A one-dimensional cluster A₃BC with contact forces

The real line holds three bosons A of mass 1, one particle B of mass 2 and one particle C of mass 1. H = Σpᵢ²/2mᵢ + Σgᵢⱼδ(xᵢ − xⱼ) over ten pairs (ħ = 1), where g(AA) = −4, g(AB) = −2, g(AC) = −1 and g(BC) = 1. Is A₃BC stable, and where is the bottom E of its spectrum?

Decimal bounds, including those on the margin of stability, are rounded outwards (lower ones down, upper ones up). Percentages come from the printed bounds.

A pair of reduced mass μ has the cusp exp(−κ|x|), with κ = −μg: κ(AA) = 4 × 1/2 = 2, κ(AB) = 2 × 2/3 = 4/3, κ(AC) = 1 × 1/2 = 1/2 and κ(BC) = −1 × 2/3 = −2/3. So A₂ is bound at −½ × 2 × 4 = −4, AB is bound at −½ × 4/3 × 2 = −4/3 and AC is bound at −½ × 1/2 × 1 = −1/4.

Hall–Post: the internal kinetic energy is the sum of the pairs' relative ones with weights (mᵢ + mⱼ)/6, and each weight divides that pair's energy. Dropping the BC repulsion leaves E ≥ −3 × 4/(1/3) − 3 × (4/3)/(1/2) − 3 × (1/4)/(1/3) = −185/4 = −46.2500.

Barta: E is at least the least Hψ/ψ of any positive ψ. The product ψ of the ten cusps cancels every δ, and decays in each gap at the rate a = Σκ of the pairs spanning it. With vᵢ = −∂ᵢ ln ψ/mᵢ, the ten orderings up to reflection have
ordering | a | v | Hψ/ψ = −Σ½mv² | probability, rounded to sum to 1
AAABC | 35/6, 23/3, 11/2, 5/6 | −35/6, −11/6, 13/6, 7/3, 5/6 | −161/6 | 0.1590
AAACB | 35/6, 23/3, 11/2, 10/3 | −35/6, −11/6, 13/6, 13/6, 5/3 | −157/6 | 0.0398
AABAC | 35/6, 23/3, 17/3, 5/6 | −35/6, −11/6, 1, 29/6, 5/6 | −571/18 | 0.1543
AABCA | 35/6, 23/3, 17/3, 35/6 | −35/6, −11/6, 1, −1/6, 35/6 | −661/18 | 0.0221
AACAB | 35/6, 23/3, 13/2, 10/3 | −35/6, −11/6, 7/6, 19/6, 5/3 | −163/6 | 0.0336
AACBA | 35/6, 23/3, 13/2, 35/6 | −35/6, −11/6, 7/6, 1/3, 35/6 | −73/2 | 0.0192
ABAAC | 35/6, 13/2, 17/3, 5/6 | −35/6, −1/3, 5/6, 29/6, 5/6 | −59/2 | 0.1820
ABACA | 35/6, 13/2, 17/3, 35/6 | −35/6, −1/3, 5/6, −1/6, 35/6 | −69/2 | 0.0260
ACAAB | 35/6, 17/3, 13/2, 10/3 | −35/6, 1/6, −5/6, 19/6, 5/3 | −151/6 | 0.0455
BAAAC | 10/3, 13/2, 17/3, 5/6 | −5/3, −19/6, 5/6, 29/6, 5/6 | −121/6 | 0.3185
The least value, in AABCA, proves E ≥ −661/18 ≥ −36.7223. The probabilities go as 1/Πa, and averaging with their unrounded values gives E ≤ −26.4616.

The v need not be a gradient. Squaring ∂ᵢ + mᵢvᵢ proves E ≥ −max Σ½mv² whenever the separation speeds of two neighbours, before and after their exchange, add up to at least −2g: 8 for AA, 4 for AB, 2 for AC and −2 for BC. The optimum rounds to this, with v reversed and negated in mirror images.
ordering | v | Σ½mv²
AAABC | −5.91, −1.91, 2.09, 2.35, 1.04 | 27.53545
AAACB | −5.94, −1.94, 2.06, 2.41, 1.72 | 27.50785
AABAC | −5.54, −1.54, 0.63, 4.37, 1.44 | 27.51375
AABCA | −5.32, −1.32, 1.02, −0.15, 4.78 | 27.49825
AACAB | −5.88, −1.88, 0.8, 2.45, 2.27 | 27.52855
AACBA | −5.42, −1.42, 1.29, 0.46, 4.64 | 27.50485
ABAAC | −5.14, −1.05, 0.78, 4.78, 1.69 | 27.46875
ABACA | −4.98, −0.73, 0.93, 0.22, 5.31 | 27.4878
ACAAB | −5.79, −0.6, −1.28, 2.72, 2.47 | 27.56135
BAAAC | −2.74, −2.83, 1.17, 5.17, 1.98 | 27.52115
In AAABC, for instance, AA has 2 × 4 = 8, AB has 0.26 + 3.74 = 4 with AABAC and BC has −1.31 − 0.69 = −2 with AAACB. Hence E ≥ −27.56135.

For an upper bound, let the rate in a gap depend freely on the two groups that it separates: a = 5.6 for A–A₂BC, 4.5 for B–A₃C, 1.4 for C–A₃B, 7.6 for A₂–ABC, 7.2 for AB–A₂C, 6.2 for AC–A₂B and 5.9 for BC–A₃.
ordering | probability, rounded to sum to 1 | v | Σ½mv² | contacts Σga
AAABC | 0.1731 | −5.6, −2, 1.7, 2.25, 1.4 | 25.17 | −22.4 − 30.4 − 11.8 + 1.4 = −63.2
AAACB | 0.0538 | −5.6, −2, 1.7, 1.4, 2.25 | 25.17 | −22.4 − 30.4 − 5.9 + 4.5 = −54.2
AABAC | 0.1647 | −5.6, −2, 0.7, 4.8, 1.4 | 30.67 | −22.4 − 15.2 − 12.4 − 1.4 = −51.4
AABCA | 0.0412 | −5.6, −2, 0.7, 0.6, 5.6 | 34.03 | −22.4 − 15.2 + 6.2 − 5.6 = −37
AACAB | 0.0441 | −5.6, −2, 0.4, 2.7, 2.25 | 26.47 | −22.4 − 7.6 − 7.2 − 9 = −46.2
AACBA | 0.0354 | −5.6, −2, 0.4, 0.8, 5.6 | 34.08 | −22.4 − 7.6 + 7.2 − 11.2 = −34
ABAAC | 0.1738 | −5.6, −0.8, 1, 4.8, 1.4 | 29.32 | −11.2 − 14.4 − 24.8 − 1.4 = −51.8
ABACA | 0.0435 | −5.6, −0.8, 1, 0.6, 5.6 | 32.68 | −11.2 − 14.4 − 6.2 − 5.6 = −37.4
ACAAB | 0.0541 | −5.6, −0.6, −1, 2.7, 2.25 | 25.07 | −5.6 − 6.2 − 28.8 − 9 = −49.6
BAAAC | 0.2163 | −2.25, −2.7, 1, 4.8, 1.4 | 21.71 | −9 − 28.8 − 24.8 − 1.4 = −64
The unrounded entries give E ≤ −27.1368, and sums of 3, 8 and 24 such functions, with identical particles told apart and then symmetrized, give −27.2117, −27.2616 and −27.2952 (4.5 s).

Against E ≤ −27.2952, relative gaps are 69% for Hall–Post, 35% for Barta and 0.79% for the unrounded v, whose bound is −27.5114 (40 ms). Dropping the BC repulsion lowers that to −28.583. Uncertified, the optimum's multipliers (and the trial state) give probability 0.162 (0.192) to BAAAC, 0.180 (0.178) to AAABC and 0.173 (0.175) to ABAAC, the trial state's three likeliest orderings, while ⟨δ⟩ is 3.01 (3.00) for AA, 2.67 (2.67) for AB, 1.23 (1.16) for AC and 0.87 (0.94) for BC.

The same bound on the fragments gives thresholds of at least −26.0035 for C + A₃B, at least −18.3438 for B + A₃C, −16 for BC + A₃, at least −9.2216 for A + A₂BC, at least −8.9188 for AC + A₂B, at least −6.3629 for AB + A₂C and at least −5.4697 for A₂ + ABC. So A₃BC is stable, by at least 1.2917, or about 4.7% of |E|.